Density-matrix conditions for 2,2′-bipyrrole in the Hubbard model

The molecule is C₈H₈N₂, with the SMILES c1c[nH]c(-c2ccc[nH]2)c1. Its 10 heavy atoms, numbered in that order, have one π orbital each, and the 11 bonds are 1–2–…–9, 1–10, 4–10 and 5–9. The Hamiltonian is H = −t Σ hᵢⱼ + Σ εᵢnᵢ + U Σ nᵢ↑nᵢ↓, where hᵢⱼ = Σσ (c†ᵢσ cⱼσ + h.c.) hops along a bond. Here t = 1 and U = 2, so energies are in units of t. The site energy εᵢ is −2.5 on nitrogens 3 and 9, and 0 elsewhere.

We bound E₀, the lowest energy of this finite lattice model with 12 π electrons and any spin, by minimizing ⟨H⟩ under conditions that every two-electron density matrix obeys. The dual solutions are verified in interval arithmetic.

Bounds are rounded outwards (lower ones down, upper ones up). Gaps, gains and their percentages come from the printed numbers.

The Hückel levels are −3.356, −3.144, −1.431, −1.304, −1, −0.329, 0.741, 1.334, 1.546 and 1.943, so 12 free electrons close a shell below a gap of 1.070. The best determinant found gives E₀ ≤ −13.5461 and a Lanczos vector of spin 0 over 44,100 determinants gives E₀ ≤ −14.0950, a correlation energy of 0.5489.

Averaged over spin rotations and the symmetry (1↔7, 2↔8, 3↔9, 4↔5, 6↔10), the one- and two-electron density matrices have 1355 distinct entries, which fix ⟨H⟩ and are tied by ⟨Σnᵢ⟩ = 12 and ⟨c†c(Σnᵢ − 12)⟩ = 0. Condition D asks for ⟨A†A⟩ ≥ 0 for every combination A of products cc, which gives blocks of 55 singlet and 45 triplet pairs. Alone, it lets all 66 electron pairs take the ground state of two electrons with the one-body terms divided by 11. That energy is at least −0.5921 for a singlet and −0.5910 for a triplet, so E₀ ≥ 66×(−0.5921) = −39.0786. This puts 7.23 electrons in one orbital.

Q does the same for c†c†, and G for c†c less a constant, with 100 charge and 100 spin operators. T1 and T2 ask for ⟨A†A + AA†⟩ ≥ 0 with A made of ccc or of c†cc, in which three-electron terms cancel. Here their terms lie on at most two atoms or on one of the 14 connected triples. Symmetry splits the blocks further.

conditions | largest block | seconds | E₀ ≥ | gap/correlation energy
DQ | 30 | 2.4 | −15.132 | 189%
DG | 50 | 7.2 | −14.263 | 31%
DQG | 50 | 7.6 | −14.1612 | 12%
DQG + T1 | 59 | 9.4 | −14.1424 | 8.6%
DQG + T2 terms within a bond | 50 | 7.7 | −14.1612 | 12%
DQG + T2 terms on any two atoms | 140 | 12 | −14.1423 | 8.6%
DQG + T1 + T2 | 182 | 24 | −14.1171 | 4.0%

The optima found violate the missing conditions by these lowest eigenvalues, for A with a unit vector of coefficients over distinct products of spin orbitals.

optimum | Q (singlet, triplet) | G (charge, spin) | T1 (spin ½, 3/2) | T2 (spin ½, 3/2)
D | −5.0, −5.0 | −29, −36 | −4.8, −2.4 | −27, −26
DQ | imposed | −0.28, −0.28 | −0.072, −0.028 | −0.31, −0.24
DG | −0.052, −0.011 | imposed | −0.014, ≥ 0 | −0.034, −0.016
DQG | imposed | imposed | −0.0046, −0.0016 | −0.0069, −0.0054
DQG + T1 | imposed | imposed | imposed | −0.0049, −0.0046

A most violated T2 operator at the DQG optimum has 28%, 64% and 8% of its weight on one, two and three atoms. Of the 0.0441 that T1 and T2 gain together, T1 alone brings 43% and T2 within bonds 0%. Taking one block out of DQG lowers its unrounded bound by 0.198 for G's spin block, 0.075 for G's charge block, 0.056 for Q's singlets, 0.022 for D's singlets and 0.012 for Q's triplets, and by under 0.001 for D's triplets. Some of the uncertified optimal moments compare with the symmetry-averaged trial state's as follows.

moment | DQ | DQG | all five | trial state
⟨n₁⟩ | 1.082 | 1.091 | 1.093 | 1.093
⟨n₂⟩ | 1.057 | 1.046 | 1.044 | 1.043
⟨n₃⟩ | 1.716 | 1.723 | 1.721 | 1.722
⟨n₄⟩ | 1.057 | 1.045 | 1.045 | 1.045
⟨n₆⟩ | 1.087 | 1.094 | 1.097 | 1.097
⟨n₁↑n₁↓⟩ | 0.148 | 0.226 | 0.231 | 0.232
⟨n₂↑n₂↓⟩ | 0.136 | 0.194 | 0.197 | 0.198
⟨n₃↑n₃↓⟩ | 0.718 | 0.733 | 0.732 | 0.734
⟨n₄↑n₄↓⟩ | 0.139 | 0.204 | 0.211 | 0.214
⟨n₆↑n₆↓⟩ | 0.153 | 0.223 | 0.232 | 0.236
⟨h₁₂⟩ | 1.427 | 1.433 | 1.441 | 1.449
⟨h₁,₁₀⟩ | 1.089 | 1.117 | 1.113 | 1.111
⟨h₂₃⟩ | 0.853 | 0.851 | 0.857 | 0.857
⟨h₃₄⟩ | 0.806 | 0.805 | 0.813 | 0.815
⟨h₄₅⟩ | 0.735 | 0.813 | 0.792 | 0.774
⟨S₁·S₂⟩ | −0.585 | −0.319 | −0.313 | −0.314
⟨S₁·S₁₀⟩ | −0.355 | −0.190 | −0.180 | −0.176
⟨S₂·S₃⟩ | −0.133 | −0.079 | −0.082 | −0.081
⟨S₃·S₄⟩ | −0.116 | −0.069 | −0.071 | −0.071
natural occupation 5 | 1.931 | 1.940 | 1.945 | 1.945
natural occupation 6 | 1.931 | 1.903 | 1.914 | 1.919
natural occupation 7 | 0.083 | 0.105 | 0.086 | 0.076
natural occupation 8 | 0.069 | 0.061 | 0.058 | 0.058

As the electron number N varies, the first three rungs give these lower bounds.

N | best determinant | trial spin | E₀ ≤ | DQ | DG | DQG | last gap/correlation energy
10 | −14.758 | 0 | −15.281 | −16.269 | −15.452 | −15.397 | 22%
11 | −14.319 | 1/2 | −14.797 | −15.931 | −15.043 | −14.954 | 33%
12 | −13.5461 | 0 | −14.0950 | −15.132 | −14.263 | −14.1612 | 12%
13 | −11.685 | 1/2 | −12.129 | −13.009 | −12.482 | −12.248 | 27%
14 | −9.528 | 0 | −9.972 | −10.589 | −10.323 | −10.018 | 10%